Temple's inequality for the spin-1/2 XXZ model on a ring of eight sites

The bonds ⟨ij⟩ are 1–2, 1–8, 2–3, 3–4, 4–5, 5–6, 6–7, 7–8. H = Σ J [SᵢˣSⱼˣ + SᵢʸSⱼʸ + Δ SᵢᶻSⱼᶻ], in the sector whose total Sᶻ is N below its maximum. Enclose the lowest eigenvalue E₀ for
  (a) N = 3; J = 4; Δ = 2
  (b) N = 3; J = 4; Δ = 1
  (c) N = 3; J = 4; Δ = 3

Bounds on energies and overlaps are rounded outwards (lower ones down, upper ones up). Percentages come from the rounded numbers as printed.

(a) Turn sites 1, 3, 5 and 7 by π about z, which reverses the sign of the transverse terms (Marshall). No off-diagonal element is positive, so by Perron–Frobenius some ground state is nonnegative and has every symmetry. Up to the site permutations (1 2 3 4 5 6 7 8) and (1 3)(4 8)(5 7), the amplitudes (with their weights) are ψ₁ on ↓↓↓↑↑↑↑↑ (8), ψ₂ on ↓↓↑↓↑↑↑↑ (16), ψ₃ on ↓↓↑↑↓↑↑↑ (16), ψ₄ on ↓↑↓↑↓↑↑↑ (8), ψ₅ on ↓↑↓↑↑↓↑↑ (8). The weight w counts the configurations that share an amplitude. H is symmetric for the squared norm Σ wψ², and ⟨H⟩ = Σ wψ(Hψ)/Σ wψ². On the amplitudes, H acts as
  (Hψ)₁ = 8ψ₁ − 4ψ₂
  (Hψ)₂ = −2ψ₁ − 2ψ₂ − 2ψ₃ − 2ψ₄
  (Hψ)₃ = −2ψ₂ − 2ψ₃ − 2ψ₄ − 2ψ₅
  (Hψ)₄ = −4ψ₂ − 4ψ₃ − 8ψ₄ − 4ψ₅
  (Hψ)₅ = −4ψ₃ − 4ψ₄ − 12ψ₅

Delete row and column 5. What is left maps (1, 2, 2, 5) to (0, −20, −18, −56), so none of its levels is below the smallest entry-by-entry ratio of the second vector to the first (Barta). By interlacing, the second level of these equations is at least β = −56/5. Then ⟨(H − E₀)(H − β)⟩ ≥ 0 gives E₀ ≥ ⟨H⟩ − σ²/(β − ⟨H⟩), for a state of variance σ² with ⟨H⟩ < β (Temple), while E₀ ≤ ⟨H⟩.

ψ = (0, 1, 1, 3, 4) has Hψ = (−4, −10, −18, −48, −64), and
  ⟨ψ|ψ⟩ = 16 + 16 + 72 + 128 = 232
  ⟨ψ|Hψ⟩ = −160 − 288 − 1152 − 2048 = −3648
  ⟨Hψ|Hψ⟩ = 128 + 1600 + 5184 + 18432 + 32768 = 58112
So ⟨H⟩ = −3648/232 = −456/29 ≤ −15.7241 and σ² = 58112/232 − (3648/232)² ≈ 3.2342. In terms of the three sums, Temple's bound is (β⟨ψ|Hψ⟩ − ⟨Hψ|Hψ⟩)/(β⟨ψ|ψ⟩ − ⟨ψ|Hψ⟩), so E₀ ≥ [−(56/5)·(−3648) − 58112]/[−(56/5)·232 + 3648] = −674/41 ≥ −16.4391.

ψ = (0, 2, 4, 11, 15) has Hψ = (−8, −34, −64, −172, −240), and
  ⟨ψ|ψ⟩ = 64 + 256 + 968 + 1800 = 3088
  ⟨ψ|Hψ⟩ = −1088 − 4096 − 15136 − 28800 = −49120
  ⟨Hψ|Hψ⟩ = 512 + 18496 + 65536 + 236672 + 460800 = 782016
So ⟨H⟩ = −49120/3088 = −3070/193 ≤ −15.9067 and σ² = 782016/3088 − (49120/3088)² ≈ 0.2193. Then E₀ ≥ [−(56/5)·(−49120) − 782016]/[−(56/5)·3088 + 49120] ≥ −15.9534. This state's squared overlap with the ground state is at least (β − ⟨H⟩)/(β − E₀) (Eckart), and so by the lower bound at least 0.990.

Hence −15.9534 ≤ E₀ ≤ −15.9067, a gap of 0.59% of the trial energy's depth below the best unsymmetrized configuration (at −8). Numerically (uncertified) E₀ ≈ −15.9185, so the lower bound has 75% of the slack.

(b) Now
  (Hψ)₁ = 4ψ₁ − 4ψ₂
  (Hψ)₂ = −2ψ₁ − 2ψ₂ − 2ψ₃ − 2ψ₄
  (Hψ)₃ = −2ψ₂ − 2ψ₃ − 2ψ₄ − 2ψ₅
  (Hψ)₄ = −4ψ₂ − 4ψ₃ − 4ψ₄ − 4ψ₅
  (Hψ)₅ = −4ψ₃ − 4ψ₄ − 8ψ₅

Delete row and column 5. What is left maps (1, 3, 3, 5) to (−8, −24, −22, −44), so β = −44/5.

ψ = (0, 1, 2, 3, 4) has Hψ = (−4, −12, −20, −40, −52), and
  ⟨ψ|ψ⟩ = 16 + 64 + 72 + 128 = 280
  ⟨ψ|Hψ⟩ = −192 − 640 − 960 − 1664 = −3456
  ⟨Hψ|Hψ⟩ = 128 + 2304 + 6400 + 12800 + 21632 = 43264
So ⟨H⟩ = −3456/280 = −432/35 ≤ −12.3428 and σ² = 43264/280 − (3456/280)² ≈ 2.1682. Then E₀ ≥ [−(44/5)·(−3456) − 43264]/[−(44/5)·280 + 3456] = −2008/155 ≥ −12.9549.

ψ = (1, 3, 5, 10, 13) has Hψ = (−8, −38, −62, −124, −164), and
  ⟨ψ|ψ⟩ = 8 + 144 + 400 + 800 + 1352 = 2704
  ⟨ψ|Hψ⟩ = −64 − 1824 − 4960 − 9920 − 17056 = −33824
  ⟨Hψ|Hψ⟩ = 512 + 23104 + 61504 + 123008 + 215168 = 423296
So ⟨H⟩ = −33824/2704 = −2114/169 ≤ −12.5088 and σ² = 423296/2704 − (33824/2704)² ≈ 0.0724. Then E₀ ≥ [−(44/5)·(−33824) − 423296]/[−(44/5)·2704 + 33824] ≥ −12.5284. This state's squared overlap with the ground state is at least 0.994.

Hence −12.5284 ≤ E₀ ≤ −12.5088, a gap of 0.23% of the trial energy's depth below the best unsymmetrized configuration (at −4). Numerically E₀ ≈ −12.5137, so the lower bound has 75% of the slack.

(c) Now
  (Hψ)₁ = 12ψ₁ − 4ψ₂
  (Hψ)₂ = −2ψ₁ − 2ψ₂ − 2ψ₃ − 2ψ₄
  (Hψ)₃ = −2ψ₂ − 2ψ₃ − 2ψ₄ − 2ψ₅
  (Hψ)₄ = −4ψ₂ − 4ψ₃ − 12ψ₄ − 4ψ₅
  (Hψ)₅ = −4ψ₃ − 4ψ₄ − 16ψ₅

Delete row and column 5. What is left maps (1, 1, 1, 4) to (8, −14, −12, −56), so β = −14.

ψ = (0, 0, 1, 3, 4) has Hψ = (0, −8, −16, −56, −80), and
  ⟨ψ|ψ⟩ = 16 + 72 + 128 = 216
  ⟨ψ|Hψ⟩ = −256 − 1344 − 2560 = −4160
  ⟨Hψ|Hψ⟩ = 1024 + 4096 + 25088 + 51200 = 81408
So ⟨H⟩ = −4160/216 = −520/27 ≤ −19.2592 and σ² = 81408/216 − (4160/216)² ≈ 5.9698. Then E₀ ≥ [−14·(−4160) − 81408]/[−14·216 + 4160] = −1448/71 ≥ −20.3944.

ψ = (0, 1, 2, 7, 10) has Hψ = (−4, −20, −40, −136, −196), and
  ⟨ψ|ψ⟩ = 16 + 64 + 392 + 800 = 1272
  ⟨ψ|Hψ⟩ = −320 − 1280 − 7616 − 15680 = −24896
  ⟨Hψ|Hψ⟩ = 128 + 6400 + 25600 + 147968 + 307328 = 487424
So ⟨H⟩ = −24896/1272 = −3112/159 ≤ −19.5723 and σ² = 487424/1272 − (24896/1272)² ≈ 0.1190. Then E₀ ≥ [−14·(−24896) − 487424]/[−14·1272 + 24896] = −8680/443 ≥ −19.5937. This state's squared overlap with the ground state is at least 0.996.

Hence −19.5937 ≤ E₀ ≤ −19.5723, a gap of 0.28% of the trial energy's depth below the best unsymmetrized configuration (at −12). Numerically E₀ ≈ −19.5769, so the lower bound has 79% of the slack.